The order of the low levels of He₃⁴⁺ beside a charge −1 (line, R = 1.25 bohr)

Two electrons move in the continuum around fixed point charges: He(1), He(2), X and He(3) lie on a line in that order, with spacing R, where R = 1.25. In atomic units Ĥ = h₁ + h₂ + 1/r₁₂, with h = −∇²/2 − 2/r_He(1) − 2/r_He(2) + 1/r_X − 2/r_He(3). Energies omit the Coulomb energy among the centres, −2·2/1.25 + 4/1.25 − 2/2.5 + 4/2.5 + 4/3.75 ≈ 1.867. The point group is C∞v, of whose rotations about the z axis only multiples of 45° are used to sort the states. Levels are numbered 1¹Σ⁺, 2¹Σ⁺, … in each sector. How much of their order can be proved?

Bounds are rounded outwards (lower ones down, upper ones up). Gaps come from the printed numbers.

The states of h below −0.577 are counted by the eigenvalues above 1 of its Birman–Schwinger kernel. Expanding that in 2024 Sturmians, with a bound on the rest, shows that eigenvalue number 32 is at most 0.99, so there are only 31: 11×σ + 6×π + 3×δ + φ. Gaussian orbitals |i⟩ approximate those, and 2×π + 3×σ more allow for correlation. Bounds on their residuals prove h ≥ Σ eᵢ|i⟩⟨i| − 0.577(1 − P), where P projects on all 38. These are the main ones used below, with their radius about the centre of |charge|, their mean inverse distance from each kind of centre (which shows where they sit) and their e:

orbital | √⟨r²⟩ | ⟨1/r_He(1)⟩ | ⟨1/r_He(2)⟩ | ⟨1/r_X⟩ | ⟨1/r_He(3)⟩ | e
1σ | 1.50 | 1.59 | 1.44 | 0.54 | 0.32 | −4.076
2σ | 1.61 | 1.38 | 1.47 | 0.63 | 0.39 | −2.842
3σ | 2.15 | 0.31 | 0.45 | 0.75 | 1.93 | −2.558
1π | 2.08 | 0.69 | 0.69 | 0.46 | 0.31 | −1.782
4σ | 2.7 | 0.56 | 0.55 | 0.41 | 0.33 | −1.504
2π | 2.8 | 0.37 | 0.40 | 0.47 | 0.46 | −1.215

Without repulsion a configuration has its bare energy, the sum of its e. A state with an electron outside P is only known to lie above −4.076 − 0.577 = −4.653, a ceiling on every bound from these orbitals. Bazley's projection restores part of the repulsion: by Cauchy–Schwarz, 1/r₁₂ is at least the operator that is (Q r₁₂ Q)⁻¹ on a set Q of configurations and 0 elsewhere, so that replacement lowers every level. Here Q holds all 1444 products, and the true Ĥ in the same space gives upper bounds (26 s). Each gap is relative to the level's distance below the one-electron ion at −4.067.

level | leading configuration (uncertified) | its bare energy | lower | upper | gap
1¹Σ⁺ | (1σ)² 96% | −4.076 − 4.076 = −8.152 | −7.128 | −7.054 | 2.5%
1³Σ⁺ | 1σ 3σ 73% | −4.076 − 2.558 = −6.634 | −6.354 | −6.325 | 1.3%
2¹Σ⁺ | 1σ 3σ 92% | −4.076 − 2.558 = −6.634 | −6.337 | −6.307 | 1.3%
2³Σ⁺ | 1σ 2σ 72% | −4.076 − 2.842 = −6.918 | −6.195 | −6.162 | 1.6%
3¹Σ⁺ | 1σ 2σ 86% | −4.076 − 2.842 = −6.918 | −5.777 | −5.661 | 7.3%
1³Π | 1σ 1π 94% | −4.076 − 1.782 = −5.858 | −5.294 | −5.272 | 1.8%
1¹Π | 1σ 1π 86% | −4.076 − 1.782 = −5.858 | −5.232 | −5.196 | 3.2%
3³Σ⁺ | 1σ 4σ 95% | −4.076 − 1.504 = −5.580 | −5.141 | −5.123 | 1.7%
4¹Σ⁺ | 1σ 4σ 78% | −4.076 − 1.504 = −5.580 | −5.104 | −5.075 | 2.9%
5¹Σ⁺ | 2σ 3σ 69% | −2.842 − 2.558 = −5.400 | −5.093 | −5.057 | 3.6%
4³Σ⁺ | 2σ 3σ 99% | −2.842 − 2.558 = −5.400 | −5.070 | −5.038 | 3.3%
2³Π | 1σ 2π 89% | −4.076 − 1.215 = −5.291 | −4.953 | −4.932 | 2.4%
2¹Π | 1σ 2π 84% | −4.076 − 1.215 = −5.291 | −4.943 | −4.917 | 3.1%

The same calculation puts every other level at −4.905 or above, so exactly 5·1 + 2·2 + 4·3 + 2·6 = 33 states lie lower, counting each level's spin and spatial degeneracy. The proved order is 1¹Σ⁺ < {1³Σ⁺, 2¹Σ⁺} < 2³Σ⁺ < 3¹Σ⁺ < 1³Π < 1¹Π < 3³Σ⁺ < {4¹Σ⁺, 5¹Σ⁺, 4³Σ⁺} < {2³Π, 2¹Π}, with chains of overlapping enclosures in braces. Within braces, 4¹Σ⁺ lies below 4³Σ⁺. Repulsion puts 2¹Σ⁺ below 3¹Σ⁺, although 1σ 3σ starts 0.284 above 1σ 2σ.

Separate Temple–Lehmann bounds with correlated Gaussians narrow 1¹Σ⁺ to [−7.0603730, −7.0603102], 1³Σ⁺ to [−6.32745, −6.32624] and 1³Π to [−5.27581, −5.27475].

Where one configuration makes up at least half of both a triplet and a singlet of the same symmetry, the best of these enclosures test Hund's rule. The means are those of the pure configuration in each spin:

configuration | levels | ⟨r₁₂⟩ | ⟨1/r₁₂⟩ | singlet − triplet | lower level
1σ 3σ | 1³Σ⁺, 2¹Σ⁺ | 3.28, 3.26 | 0.334, 0.360 | [−0.01076, 0.02045] | undecided
1σ 2σ | 2³Σ⁺, 3¹Σ⁺ | 1.63, 1.07 | 0.712, 1.32 | [0.385, 0.534] | triplet
1σ 1π | 1³Π, 1¹Π | 1.91, 1.72 | 0.617, 0.757 | [0.04275, 0.07981] | triplet
1σ 4σ | 3³Σ⁺, 4¹Σ⁺ | 2.44, 2.40 | 0.475, 0.561 | [0.019, 0.066] | triplet
2σ 3σ | 4³Σ⁺, 5¹Σ⁺ | 3.28, 3.02 | 0.338, 0.442 | [−0.055, 0.013] | undecided
1σ 2π | 2³Π, 2¹Π | 3.17, 3.16 | 0.374, 0.390 | [−0.011, 0.036] | undecided